Classical spins with off-diagonal terms on the triangular lattice, with J₁ and Γ₁

The infinite triangular lattice consists of the integer points (x, y), with metric R² = x² + xy + y². Each site has a classical unit vector S in three dimensions, and each pair of class 1 has the energy J₁ S·S′ − Γ₁ n_αn_β(S_αS′_β + S_βS′_α). For the separation (x, y) from S to S′, n is the shortest integer vector along (x + y, −x, −y), and α, β are the axes on which n is not zero.

class | R² | example | pairs per site
1 | 1 | (0,0) to (1,0) | 3

Bound the ground-state energy per site, E₀, for (J₁, Γ₁) = (1, 5), (5, −1), (−1, 1) and (3, −2).

Decimal bounds are rounded outwards (lower ones down, upper ones up). Gaps come from the printed bounds.

The Luttinger–Tisza method relaxes |S| = 1 on every site to ⟨|S|²⟩ = 1 on average. The energy is then a quadratic form in Fourier modes, so E₀ ≥ min λ(k), where λ is the lowest eigenvalue of Λ = ½ Σ M e^(ik·r), summed over the separations r, with M the matrix of a bond S·MS′. Here k·r = ux + vy. The nonzero upper entries are
Λ(x,x) = Λ(y,y) = Λ(z,z) = J₁(cos u + cos(u−v) + cos v)
Λ(x,y) = Γ₁ cos u
Λ(x,z) = Γ₁ cos v
Λ(y,z) = Γ₁ cos(u−v)

Symmetric points of the zone, with some exact eigenvalues, are:
k₁ = (0°, 0°): 3J₁ − Γ₁ (×2), 3J₁ + 2Γ₁
k₂ = (180°, 0°): −J₁ − Γ₁ (×2), 2Γ₁ − J₁
k₃ = (−120°, 120°): (−3J₁ − 2Γ₁)/2, (Γ₁ − 3J₁)/2 (×2)

For (1, 5), the largest singular value of M is 6 in class 1, so term by term E₀ ≥ −3·6 = −18.
In floating point, λ = −2, −6, −13/2 at the symmetric points. The least found is −13/2, at k₃. A grid of N steps along each reciprocal period misses at most B(2π/N)²/8, where B sums bounds on Λ's second derivatives in those phases. With B = 24, the grids N = 8, 64, 8192 (refined only where needed, in interval arithmetic) have the least λ = −6.4142, −6.4984, −13/2, and so prove E₀ ≥ −8.3, −6.528, −6.5001, in 0.1 s.
Noncoplanar spins, optimized in the 32-site cell with periods (4,−4), (2,6) (directions not listed), have energies per site, coupling by coupling, of (−1.0700, −4.9834) and E ≤ −6.0534. So −6.5001 ≤ E₀ ≤ −6.0534. Relative to the size of the upper bound, the gaps were 197% (terms) and 7.4% (Luttinger–Tisza).

For (5, −1), the largest singular value of M is 6 in class 1, so term by term E₀ ≥ −3·6 = −18.
Here λ = 13, −7, −8 at the symmetric points. The least found is −65/8, at k = (231.3°, 102.6°). With B = 24, the grids N = 8, 64, 8192 have the least λ = −8.0711, −8.1243, −8.1250, and so prove E₀ ≥ −10.0, −8.154, −8.1251. The eigenvector there is linearly polarized.
Coplanar spins with periods (1,1), (−1,2), pointing along [−1,1,0] at (0,0); [0,−1,1] at (1,0); [1,0,−1] at (0,1), have energies (−15/2, −1/2) and E = −8. So −8.1251 ≤ E₀ ≤ −8. The gaps were 125% (terms) and 1.6% (Luttinger–Tisza).

For (−1, 1), the largest singular value of M is 2 in class 1, so term by term E₀ ≥ −3·2 = −6.
Here λ = −4, 0, 1/2 at the symmetric points. The least found is −4, at k₁. With B = 8, the grids N = 8, 64, 8192 each have the least λ = −4, and so prove E₀ ≥ −4.62, −4.0097, −4.0001.
Parallel spins along (0,−1,1) have energies (−3, −1) and E = −4. So −4.0001 ≤ E₀ ≤ −4. The gaps were 50% (terms) and 0.0025% (Luttinger–Tisza, all from the grid and rounding).

For (3, −2), the largest singular value of M is 5 in class 1, so term by term E₀ ≥ −3·5 = −15.
Here λ = 5, −7, −11/2 at the symmetric points. The least found is −7, at k₂. With B = 20, the grids N = 8, 64, 8192 each have the least λ = −7, and so prove E₀ ≥ −8.6, −7.025, −7.0001.
Collinear spins with periods (1,0), (−1,2), pointing along [−1,−1,1] at (0,0); [1,1,−1] at (0,1), have energies (−3, −4) and E = −7. So −7.0001 ≤ E₀ ≤ −7. The gaps were 114% (terms) and 0.0014% (Luttinger–Tisza, all from the grid and rounding).